Replacing the long-range repulsion in 2,6-naphthoquinodimethane by a short-range lower bound

The molecule is C₁₂H₁₀, with the SMILES C=C1C=CC2=CC(=C)C=CC2=C1. Its 12 carbons, numbered in that order, have one π orbital each, and the 13 bonds are 1–2–…–8, 9–10–11–12, 2–12, 5–11 and 7–9. The Hamiltonian is H = −t Σ hᵢⱼ + U Σ nᵢ↑nᵢ↓ + Σ Vᵢⱼ(nᵢ − 1)(nⱼ − 1), where hᵢⱼ = Σσ (c†ᵢσ cⱼσ + h.c.) hops along a bond. Here t = 2.4 eV and U = 11.13 eV. The geometry is idealized as flat, with bonds of 1.4 Å, regular rings and radial bonds from the rings. The last sum has each pair of atoms once. At r Å apart, Vᵢⱼ is the Mataga–Nishimoto form U/(1 + Ur/14.4) rounded to 0.01 eV, which at the shortest distances gives 5.35 eV at 1.40 Å, 3.87 eV at 2.425 Å and 3.52 eV at 2.80 Å.

E₀ is the lowest energy of this finite Pariser–Parr–Pople model with 12 π electrons. How much of the repulsion can a short-range model keep, while staying below it as an operator?

Bounds are rounded outwards (lower ones down, upper ones up), and the uniform repulsion W is rounded down. Errors come from the printed numbers.

Up to one-body terms the repulsion is ½Σᵢⱼ Vᵢⱼnᵢnⱼ, with Vᵢᵢ = U. Its rows for inequivalent atoms are:
atom 1: 11.13, 5.35, 3.87, 2.88, 2.62, 2.09, 1.87, 1.58, 1.95, 2.34, 2.88, 3.87
atom 2: 5.35, 11.13, 5.35, 3.87, 3.52, 2.62, 2.27, 1.87, 2.34, 2.88, 3.87, 5.35
atom 3: 3.87, 5.35, 11.13, 5.35, 3.87, 2.88, 2.34, 1.95, 2.27, 2.62, 3.52, 3.87
atom 4: 2.88, 3.87, 5.35, 11.13, 5.35, 3.87, 2.88, 2.34, 2.62, 2.88, 3.87, 3.52
atom 5: 2.62, 3.52, 3.87, 5.35, 11.13, 5.35, 3.87, 2.88, 3.52, 3.87, 5.35, 3.87
atom 6: 2.09, 2.62, 2.88, 3.87, 5.35, 11.13, 5.35, 3.87, 3.87, 3.52, 3.87, 2.88

Put xᵢ = nᵢ − 1, so that Σxᵢ = 0; all eigenvalues below are on such neutral vectors. If V − W is positive semidefinite on them, dropping ½x·(V − W)x can only lower the energy. This is Onsager's argument, and it leaves the repulsion W and a one-body potential. The simpler model's ground state, tried in the full H, also gives an upper bound. A uniform on-site W can be as large as V's least eigenvalue, 4.464 eV, whose charge pattern is (0.06, −0.27, 0.22, −0.26, 0.48, −0.27, 0.27, −0.06, −0.22, 0.26, −0.48, 0.27). With W = 4.46 eV, the dropped term's mean in H's numerical ground state is spread over V's eigenvectors as follows.

eigenvalue v | ⟨x²⟩ along it | ½(v − 4.46)⟨x²⟩
4.464 | 0.6049 | 0.001
4.764 | 0.5279 | 0.080
5.083 | 0.4417 | 0.138
5.211 | 0.4851 | 0.182
5.585 | 0.4392 | 0.247
6.224 | 0.3416 | 0.301
7.137 | 0.2170 | 0.290
7.676 | 0.1837 | 0.295
10.313 | 0.1515 | 0.443
10.665 | 0.1264 | 0.392
16.616 | 0.0642 | 0.390

A small semidefinite program then chooses, for each of three ranges, a W that is positive semidefinite on neutral vectors and makes that mean nearly least, and V − W ⪰ 0 is checked exactly after rounding. The table has one entry of each symmetry class where some W isn't 0.

atom or pair | V | W on-site | W up to one bond | W up to two bonds
1 | 11.13 | 7.24 | 6.73 | 8.64
2 | 11.13 | 3.57 | 6.11 | 7.16
3 | 11.13 | 4.99 | 6.16 | 7.35
4 | 11.13 | 5.10 | 6.54 | 6.91
5 | 11.13 | 3.63 | 5.91 | 6.68
6 | 11.13 | 5.70 | 5.72 | 7.30
1–2 | 5.35 | 0 | 1.00 | 2.36
2–3 | 5.35 | 0 | 0.73 | 1.68
2–12 | 5.35 | 0 | 0.79 | 1.61
3–4 | 5.35 | 0 | 0.97 | 1.44
4–5 | 5.35 | 0 | 0.85 | 1.37
5–6 | 5.35 | 0 | 0.58 | 1.42
5–11 | 5.35 | 0 | 0.78 | 1.15
1–3 | 3.87 | 0 | 0 | 1.09
1–12 | 3.87 | 0 | 0 | 0.98
2–4 | 3.87 | 0 | 0 | 0.14
2–11 | 3.87 | 0 | 0 | 0.15
3–5 | 3.87 | 0 | 0 | 0.26
3–12 | 3.87 | 0 | 0 | 0.39
4–6 | 3.87 | 0 | 0 | 0.52
4–11 | 3.87 | 0 | 0 | 0.11
5–12 | 3.87 | 0 | 0 | 0.26

Each interacting model's energy is certified by Barta's inequality in Lieb's cone of spin-reflection-positive states, in about 4.5 s. The best determinant found, which breaks spin symmetry with |n↑ − n↓| up to 0.79, gives −20.516 eV, which is 2.169 eV above the last row's upper bound. Errors are measured from that bound, as shares of this correlation energy.

W | largest eigenvalue of V − W | dropped term's mean in H's state | Σ⟨nᵢ↑nᵢ↓⟩ in the simpler model | E₀ ≥ | E₀ ≤ | lower bound's error
none (Hartree) | 16.62 | 10.752 | 3.00 | −37.140 | −18.177 | 666%
uniform on-site | 12.16 | 2.759 | 2.10 | −25.835 | −22.196 | 145%
on-site | 11.57 | 2.132 | 1.99 | −25.102 | −22.349 | 111%
up to one bond | 8.85 | 1.051 | 1.91 | −23.821 | −22.583 | 52%
up to two bonds | 4.94 | 0.441 | 1.84 | −23.142 | −22.668 | 21%
all of V | 0.00 | 0.000 | 1.79 | −22.686 | −22.685 | –

Cutting V off in the fluctuations x, while keeping the one-body potential, isn't safe. Taking U alone or U and the bonds' Vᵢⱼ as W leaves least eigenvalues of −6.67 and −8.87 eV in V − W, and gives energies of about −15.557 and −23.167 eV, the first of which is above E₀.